An electron in a layer with an electric field, a magnetic field and Robin walls: local-energy bounds

In effective atomic units, H = −½ d²/dz² + 5z + 8(z − 0.25)² acts in the 1D continuum region 0 < z < 1, with ∂ψ/∂z = 0.25ψ at z = 0 and ∂ψ/∂z = 0.25ψ at z = 1. The electric force is 5, towards the left wall. A magnetic field B = 4 lies in the plane of the walls, and the momentum along them centres its parabola at z = 0.25. Bound E, the lowest level, from both sides.

Bounds, including intermediate ones, are rounded outwards (lower ones down, upper ones up). Gaps and shortfalls come from the printed numbers.

Since 0.5 + z + 8z² ≥ 0.5, and the lowest level without it is at least −0.03126, E ≥ 0.4687.

Put z = x and write ψ = f(x). On 0 < x < 1,
  Hf = [−f″ + (1 + 2x + 16x²)f]/2.
The boundary conditions are f′(0) = (1/4)f(0) and f′(1) = (1/4)f(1). If f > 0 inside, E lies between the extremes of the local energy e = Hf/f (Barta).

For f = a₀ + a₁x + a₂x² that means a₀ − 4a₁ = 0 and a₀ − 3a₁ − 7a₂ = 0, so f = 28 + 7x + x². Then e = (26 + 63x + 463x² + 114x³ + 16x⁴)/(56 + 14x + 2x²), which is least at x = 0 and greatest at x = 1, so 13/28 ≤ E ≤ 341/36.

Degree 3 allows:
  f = 8 + 2x − 17x² + 11x³,
  f′ = 2 − 34x + 33x²,
  f″ = −34 + 66x,
  e = (42 − 48x + 115x² + 9x³ − 250x⁴ + 176x⁵)/(16 + 4x − 34x² + 22x³).
Expand both polynomials in x^j(1 − x)^(5 − j):
j | numerator | denominator | ratio
0 | 42 | 16 | 2.63
1 | 162 | 84 | 1.93
2 | 343 | 142 | 2.42
3 | 486 | 104 | 4.67
4 | 131 | 38 | 3.45
5 | 44 | 8 | 5.50
The denominators are positive, so f has no other zero and e is a weighted mean of the ratios. Rows 1 and 5, rounded outwards, prove 1.92 ≤ E ≤ 5.50.

Degree 7 does better:
  f = 12 + 3x − 28x² − x³ + 38x⁴ − 20x⁵ − 5x⁶ + 5x⁷,
  f′ = 3 − 56x − 3x² + 152x³ − 100x⁴ − 30x⁵ + 35x⁶,
  f″ = −56 − 6x + 456x² − 400x³ − 150x⁴ + 210x⁵,
  e = (68 + 33x − 286x² + 391x³ − 262x⁴ − 170x⁵ + 563x⁶ − 325x⁷ − 70x⁸ + 80x⁹)/(24 + 6x − 56x² − 2x³ + 76x⁴ − 40x⁵ − 10x⁶ + 10x⁷).
Expand both polynomials in x^j(1 − x)^(9 − j):
j | numerator | denominator | ratio
0 | 68 | 24 | 2.833
1 | 645 | 222 | 2.905
2 | 2426 | 856 | 2.834
3 | 5025 | 1790 | 2.807
4 | 6494 | 2248 | 2.889
5 | 5253 | 1794 | 2.928
6 | 2633 | 942 | 2.795
7 | 955 | 326 | 2.929
8 | 199 | 70 | 2.843
9 | 22 | 8 | 2.750
Rows 9 and 7, rounded outwards, prove 2.750 ≤ E ≤ 2.930. Subdivision sharpens that to 2.750 ≤ E ≤ 2.871, with e least at x = 1.

The next level is Δ ≈ 6.76 higher. Polynomials fitted to flatten e about a numerical solution's energy, checked exactly, give:
degree | lower | upper | gap/Δ | seconds
4 | 2.65 | 3.23 | 0.086 | 0.008
6 | 2.819 | 2.891 | 0.011 | 0.01
8 | 2.8537 | 2.8580 | 6.4e-4 | 0.01
10 | 2.855824 | 2.855871 | 7.0e-6 | 0.02
13 | 2.85584678 | 2.85584778 | 1.5e-7 | 0.03

At E ≈ 2.856 the eigenfunction's series begins 1 + 0.25x − 2.36x² + 0.137x³ + 2.30x⁴ − 0.0679x⁵, and f/12 begins 1 + 0.25x − 2.33x² − 0.0833x³ + 3.17x⁴ − 1.67x⁵. The printed f of degree 7 has ⟨z⟩ ≈ 0.3168, against 0.3170 for the eigenfunction (both uncertified). Its bounds are 0.018 Δ apart, while its mean energy is only 7.9e-7 Δ above E (from unrounded values). The comparison bound falls short of the best upper bound by 0.35 Δ (potential's minimum).

The lowest level of H + gz is concave in g, with slope ⟨z⟩. Local-energy bounds put it above 2.88746 at g = 0.1, above 2.82407 at g = −0.1 and below 2.85585 at g = 0. The two chords give 0.3161 ≤ ⟨z⟩ ≤ 0.3178.